Relaxation rate of a facilitated spin chain

In equilibrium the sites of an infinite chain independently hold 0 or 1, with probabilities 1/4 and 3/4. Site i is redrawn at rate 1 if at least one of the sets {i − 1}, {i + 3} and {i + 1, i + 2} holds only 1's, and is frozen otherwise. Bound the generator's gap Δ.

All bounds are rounded outwards (lower ones down, upper ones up). The percentage width comes from the printed bounds.

Minus the generator is H = Σhᵢ, where hᵢ = g(1 − average over site i), and the rate g depends on the context, which is written with a dot for that site. A site with 111 on its right is always mobile, so that string can spread to free any site, and only constants are invariant.

On 2 free sites (in parentheses) between fixed ones, the nonzero blocks of H are
0(00,01)001 (and 2 more with this spectrum): [[3,−3], [−1,1]]/4, eigenvalues 0, 1
0(00,01,10,11)010 (and 4 more with this spectrum): [[3,0,−3,0], [0,3,0,−3], [−1,0,4,−3], [0,−1,−1,2]]/4, eigenvalues 0, 1/2, 1, 3/2
0(00,01,10,11)011 (and 7 more with this spectrum): [[6,−3,−3,0], [−1,4,0,−3], [−1,0,4,−3], [0,−1,−1,2]]/4, eigenvalues 0, 1 (×2), 2
0(01,10,11)100: [[3,0,−3], [0,3,−3], [−1,−1,2]]/4, eigenvalues 0, 3/4, 5/4

On 3 free sites, the slowest blocks of H are
0(000,001,010,011,100,101,110,111)010: [[3,0,−3,0,0,0,0,0], [0,3,0,−3,0,0,0,0], [−1,0,4,−3,0,0,0,0], [0,−1,−1,5,0,0,0,−3], [0,0,0,0,3,0,−3,0], [0,0,0,0,0,3,0,−3], [0,0,0,0,−1,0,4,−3], [0,0,0,−1,0,−1,−1,3]]/4, characteristic polynomial x(2x − 1)(x − 1)(2x − 3)(8x² − 12x + 3)(8x² − 20x + 9), eigenvalues 0, (3 − √3)/4, 1/2, (5 − √7)/4, 1, …
0(000,001,010,011,100,101,110,111)011: [[6,−3,−3,0,0,0,0,0], [−1,4,0,−3,0,0,0,0], [−1,0,4,−3,0,0,0,0], [0,−1,−1,5,0,0,0,−3], [0,0,0,0,6,−3,−3,0], [0,0,0,0,−1,4,0,−3], [0,0,0,0,−1,0,4,−3], [0,0,0,−1,0,−1,−1,3]]/4, characteristic polynomial x(x − 1)³(2x − 3)(x − 2)(4x² − 10x + 3), eigenvalues 0, (5 − √13)/4, 1 (×3), 3/2, 2, …

Upper bounds. A test function Σₓe^(ikx)uₓ gives Δ ≤ f/S, its Dirichlet form over its variance, per site. Below, [w] is 1 where the string w occurs and 0 elsewhere. For u = [0] at k = 0, f sums probability × rate × |change|² over one direction of each move that contributes: (1→0)11 27/64 × 1/4 × 1; 0(1→0)001 9/1024 × 1/4 × 1; 0(1→0)011 27/1024 × 1/4 × 1; 0(1→0)101 27/1024 × 1/4 × 1; 1(1→0)0 9/64 × 1/4 × 1; 1(1→0)10 27/256 × 1/4 × 1. S is the Fourier sum of the covariances at all distances, and both come from unrounded values. The best few distinct bounds from each length of string, with k the best multiple of π/2 or π/3 for each u:
u | mean | covariance at distance 0, 1, … | k | S | f | Δ ≤
[0] | 1/4 | 3/16 | 0 | 3/16 | 747/4096 | 249/256
[01] | 3/16 | 39/256, −9/256 | π | 57/256 | 63/256 | 21/19
[11] | 9/16 | 63/256, 27/256 | 0 | 117/256 | 2007/4096 | 223/208
[101] | 9/64 | 495/4096, −81/4096, 27/4096 | π | 711/4096 | 2943/16384 | 327/316
[111] | 27/64 | 999/4096, 567/4096, 243/4096 | 0 | 2619/4096 | 1539/2048 | 114/97
[1111] | 81/256 | 0.216, 0.137, 0.0779, 0.0334 | 0 | 46737/65536 | 30051/32768 | 742/577
[11111] | 243/1024 | 0.181, 0.122, 0.0772, 0.0438, … | 0 | 0.704 | 0.990 | 1.41
[111111] | 729/4096 | 0.146, 0.102, 0.0684, 0.0434, … | 0 | 0.644 | 0.991 | 1.54
Optimizing u on 2, 3, 7, 9 sites (2, 4, 64, 256 parameters, 0.6 s) gives Δ ≤ 0.968, 0.966, 0.916, 0.912 at k = 0.

Lower bounds. Let εₘ be the least nonzero level of m consecutive terms with the worst fixed boundary. Terms more than 3 apart commute, so their products are ≥ 0, and ‖h‖ ≤ 1. Squaring the block and adding its translates, as Knabe did, then gives Δ ≥ (mεₘ − 3²)/(m − 3), which no length below makes positive. More flexibly, a semidefinite program makes Σᵢⱼhᵢhⱼ/(m − |i − j|) − γΣhᵢ/m + Y⊗1 − 1⊗Y ≥ 0 on the block, where Y acts on the excited states of m − 1 terms, within each class of strings that they connect. Over all translates Y cancels and only distant products are missing, so H² ≥ γH and Δ ≥ γ.
m | largest matrix | εₘ ≥ | that boundary | unknowns in Y | γ | seconds
4 | 16 | 0.2869 | 1…000 | 423 | 0.0411 | 0.2
5 | 32 | 0.2585 | 1…000 | 1905 | 0.178 | 2
6 | 64 | 0.2389 | 1…000 | 7905 | 0.178 | 78
7 | 128 | 0.2255 | 1…000 | – | not run | 0.2
8 | 256 | 0.2161 | 1…000 | – | not run | 0.7

What mattered at m = 5. Each version of that inequality is limited by a worst block state (uncertified), whose products at distance 0, 1, … add up to about the best γ, in units of its energy. With Y = 0 it has 1, 49, 13, 1, 36% of its energy on successive terms, whereas Y forces equal shares.
version | % of its energy in the leading contexts | products by distance | γ
Y = 0 | 0·001: 85, 1·010: 12, 0·110: 1, 1·100: 1, the rest: 1 | 1.000, −0.294, −0.003, −1.000, 0.002 | none
no products beyond distance 3 | 1·000: 97, 1·100: 2, the rest: 1 | 1.000, −0.855, 0.029, 0.003 | 0.176
full | 1·000: 97, 1·100: 3, the rest: <1 | 1.000, −0.856, 0.030, 0.003, 0.001 | 0.178

So 0.178 ≤ Δ ≤ 0.912, a width of 80% of the upper bound.